16 s and d bosons between the U(5), O(6) and SU(3) limits: the lowest L = 0 level

In the interacting boson model of a nucleus, 16 bosons occupy one s and five d states. With n_d the number of d bosons, d̃_m = (−1)^m d_(−m) and T_k = [d† × d̃] coupled to rank k,
H = 130 n_d − Q·Q − n_d², Q = d†s + s†d̃ − 0.2 (√7/2) T₂,
in units of the quadrupole strength. Bound E, the lowest energy with angular momentum L = 0.

After allowing for any numerical error, bounds are rounded outwards (lower ones down, upper ones up), and gaps come from the printed numbers. In the pair matrices, diagonal elements are rounded down, and the others away from zero.

Q = 0.8 Q′ + 0.2 Q″ mixes generators of O(6) and SU(3), so Q·Q = 0.8 Q′·Q′ + 0.2 Q″·Q″ − 0.28 T₂·T₂. In the labels σ of O(6) and τ of O(5), Q′·Q′ = σ(σ + 4) − τ(τ + 3), while Q″·Q″ = C/2 − 3L(L + 1)/8 with the SU(3) Casimir C = λ² + μ² + λμ + 3λ + 3μ, and T₂·T₂ = [4n_d(n_d + 5) − 4τ(τ + 3) + L(L + 1)]/14. So at L = 0, H = f − 0.8 σ(σ + 4) − 0.1 C, with f = 130.4 n_d − 0.92 n_d² + 0.72 τ(τ + 3), and E is at least the sum of the parts' minima. This L allows τ = 0, 3, 6, 9, 12, … with n_d = τ, τ + 2, …, and f is least at n_d = 0, τ = 0. With σ ≤ 16 and C ≤ 32·35 (at λ = 32, μ = 0), E ≥ 0 − 256 − 112 ≥ −368.00. The first two parts both conserve τ, and together are tridiagonal in n_d, since σ(σ + 4) = 16·20 − P†P with P = d̃·d̃ − s². At τ = 0 the diagonal is (−64, 154.72, 378.88, 608.48, 843.52, 1084, 1329.92, 1581.28, 1838.08) and the off-diagonal −0.8·(√2400, √5096, √7128, √7920, √7280, √5400, √2856, √608), with no eigenvalue below −71.04. Next, τ = 3 has none below 255.07, τ = 6 none below 595.91 and τ = 9 none below 949.40, nor do the remaining τ. So E ≥ −71.04 − 112 ≥ −183.04.

H is also a sum over 120 pairs, once one-body terms are shared among 15 partners. On the pair states (s², d²) of spin 0, (sd, d²) of spin 2 and d² of spin 4, the pair Hamiltonian, rounded so that its lowest eigenvalues can only fall, is [−0.6667, −4.4722; −4.4722, 14.9173], [6.1953, 0.7484; 0.7484, 15.0873] and 15.0173, with lowest eigenvalues ≥ −1.8589, 6.1327 and 15.0173. So E ≥ 120·(−1.8589) ≥ −223.07. Fixing ⟨L·L⟩ = 0 gives −145.26. That optimum is no state, since its unrounded moments give ⟨|d†s − s†d̃|²⟩ ≈ −48 and ⟨T₃·T₃⟩ ≈ −3.6.

Squares of one-body operators can't be negative, so they can be subtracted from H first, as can any multiple of L·L, which vanishes in this sector. The best choice, rounded, is O₁†·O₁ + 11.97 T₃·T₃ + 1.187 L·L, with O₁ = −0.32 d†s + 2.21 s†d̃ + 0.21 (√7/2) T₂. The pair matrices become [−0.735, −1.3095; −1.3095, 58.6774], [−0.7481, 0.0058; 0.0058, −0.7551] and −0.7623, with lowest eigenvalues ≥ −0.7639, −0.7584 and −0.7623. So E ≥ 120·(−0.7639) ≥ −91.67. Unrounded, the bound is −91.63. Reoptimized, it falls to −118.08 without the squares of rank 2 and −91.67 without T₃·T₃, while any other one kind can be left out to these digits.

The lowest L = 0 states of the three symmetry limits, and diagonalization (915 states), give upper bounds. The relaxations' moments are uncertified.
source | bound on E | ⟨n_d⟩ | ⟨n_d²⟩ | ⟨Q·Q⟩
U(5) vibrator | ≤ −79.99 | 0 | 0 | 80.00
O(6) γ-soft rotor | ≤ 541.60 | 7.06 | 54.26 | 321.79
SU(3) rotor | ≤ 915.18 | 10.32 | 110.34 | 316.42
diagonalization | ≤ −91.58 | 0.11 | 0.24 | 105.93
with squares (40 ms) | ≥ −91.63 | 0.11 | 0.24 | 106.13
pairs and L·L (30 ms) | ≥ −145.26 | 0.52 | 8.32 | 204.54
So −91.63 ≤ E ≤ −91.58, with the lower bound from the unrounded squares, which aren't printed. Relative to the quadrupole energy 105.93, the gaps are 261% for the separate Casimirs, 86% for the tridiagonal bound, 51% for pairs with ⟨L·L⟩ fixed and 0.047% with squares.

Two lower bounds and the upper bound, for even L up to 8:
L | tridiagonal | with squares | E ≤
0 | −183.04 | −91.63 | −91.58
2 | −75.55 | −81.44 | 8.95
4 | 34.51 | −57.55 | 112.37
6 | 147.06 | −20.00 | 218.56
8 | 262.00 | 31.20 | 327.38
E(2) − E(0) lies between 16.03 and 100.58, and the ratio [E(4) − E(0)]/[E(2) − E(0)] between 1.25 and 12.73.